How much charge puts NaLi¹³⁺'s 1sσ level at −78.125?

An electron in ℝ³ has H = −½Δ − λ(11/r_A + 3/r_B) in atomic units, with A and B fixed 0.08 apart. 1sσ is the lowest level with axial angular momentum 0. We enclose the coupling λ at which its energy is −78.125.

Bounds are rounded outwards (lower ones down, upper ones up), and the denominator ⟨P·WP⟩ is rounded down. Gaps come from the printed bounds.

Put ξ = (r_A+r_B)/0.08, η = (r_B−r_A)/0.08 and ψ = e^(−0.5ξ)P(ξ,η). Times 2r_Ar_B, the equation becomes LP = λWP, with W = 1.12ξ + 0.64η ≥ 0.48 and
LP = −(ξ²−1)(P_ξξ − P_ξ) − 2ξ(P_ξ − 0.5P) − (1−η²)(P_ηη − 0.25P) + 2ηP_η.
L is symmetric for the weight e^(−ξ), under which ξ and η are independent, with ⟨ξ⟩ = 2, ⟨ξ²⟩ = 5, ⟨ξ³⟩ = 16, ⟨ξ⁴⟩ = 65, ⟨η²⟩ = 1/3, ⟨η⁴⟩ = 1/5, ⟨η⁶⟩ = 1/7 and ⟨η⁸⟩ = 1/9.

λ is the lowest eigenvalue of this problem, and Temple's bound needs a floor ρ under the second. The values of 1/λ are the eigenvalues of the attraction relative to −½Δ + 78.125. For one charge Z they are (2/25)Z times 1 (once), 1/2, 1/3, …, from hydrogen's levels at m = 0. By Weyl's inequality, the sum's second is at most A's second plus B's first. So 1/λ₂ ≤ (22/25)(1/2) + (6/25)(1), and ρ = 25/17 will do. Adding the two top ones already gives λ ≥ 25/28.

L acts as
L(1) = 0.25 + ξ − 0.25η²,
L(η) = 2.25η + ξη − 0.25η³,
L(η²) = −2 + 6.25η² + ξη² − 0.25η⁴,
L(ξ) = −1 − 1.75ξ + 2ξ² − 0.25ξη²,
so P = 55 + ξ + 17η + 4η² has LP = 4.75 + 53.25ξ + 38.25η + 2ξ² + 17ξη + 11.25η² + 3.75ξη² − 4.25η³ − η⁴ and WP = 61.6ξ + 35.2η + 1.12ξ² + 19.68ξη + 10.88η² + 4.48ξη² + 2.56η³.
Then ⟨P·LP⟩/⟨P·WP⟩ ≈ 7893.662/8407.189, the mean, is between 0.93891 and 0.93892, so λ ≤ 0.93892. The residual f = LP − 0.94WP is
4.75 − 4.654ξ + 5.162η + 0.9472ξ² − 1.4992ξη + 1.0228η² − 0.4612ξη² − 6.6564η³ − η⁴.
Averaged over η, f² is about 25.397 − 48.210ξ + 33.148ξ² − 9.1078ξ³ + 0.89719ξ⁴, and its exact coefficients give ⟨f²⟩ ≤ 7.31. The variance is at most ⟨f²/W⟩/⟨P·WP⟩, and W ≥ 0.48 puts that under 7.31/(0.48×8407.189) ≤ 0.00182. Temple's bound, mean − variance/(ρ − mean), is λ ≥ 0.93891 − 0.00182/(25/17 − 0.93892) ≥ 0.9354.

Goerisch's device recovers what W ≥ 0.48 wastes: for any polynomial w, ⟨f²/W⟩ ≤ 2⟨fw⟩ − ⟨Ww²⟩ + ⟨(f−Ww)²⟩/0.48. From 15.3 at w = 0, the best w of degrees (0,1) in ξ and η gives 11.2 (λ ≥ 0.93640), (1,2) gives 5.60 (λ ≥ 0.93765), (1,4) gives 4.27 (λ ≥ 0.93795), (2,6) gives 2.65 (λ ≥ 0.93831) and (4,8) gives 1.99 (λ ≥ 0.93846).

At w = 0, dropping any term but the 55 from 55 + ξ + 17η + 4η² leaves [0.718, 0.967] without 17η, [0.911, 0.940] without 4η² and [0.9339, 0.9392] without ξ.

Lehmann's method maximizes Temple's bound over all P of given degrees in ξ and η, still with ρ = 25/17. The small w has the same degrees as P, and the large w, which the gap refers to, one more in ξ and two more in η. Each row raises whichever degree turns out to help more.
degrees | λ ≥ (small w) | λ ≥ (large w) | λ ≤ | gap/λ | time
(0,0) | 0.725 | 0.883 | 0.968 | 9.1% | 1 ms
(0,1) | 0.9136 | 0.9311 | 0.9403 | 0.98% | 2 ms
(0,2) | 0.9351 | 0.9375 | 0.9392 | 0.18% | 3 ms
(1,2) | 0.93776 | 0.93837 | 0.93882 | 0.048% | 7 ms
(2,2) | 0.93822 | 0.93857 | 0.93880 | 0.025% | 10 ms
(2,3) | 0.938602 | 0.938693 | 0.938780 | 0.0093% | 20 ms
(3,3) | 0.938718 | 0.938747 | 0.938776 | 0.0031% | 40 ms
(4,3) | 0.938752 | 0.938764 | 0.938775 | 0.0012% | 60 ms
(5,3) | 0.9387637 | 0.9387697 | 0.9387748 | 0.00054% | 0.1 s

By scaling, charges 11 and 3 at the distance 0.08λ have the energy (−78.125)/λ². By the virial theorem, distance times energy falls as they part, so NaLi¹³⁺ at 0.08 has 1sσ below (−78.125)/0.938775 ≤ −83.22.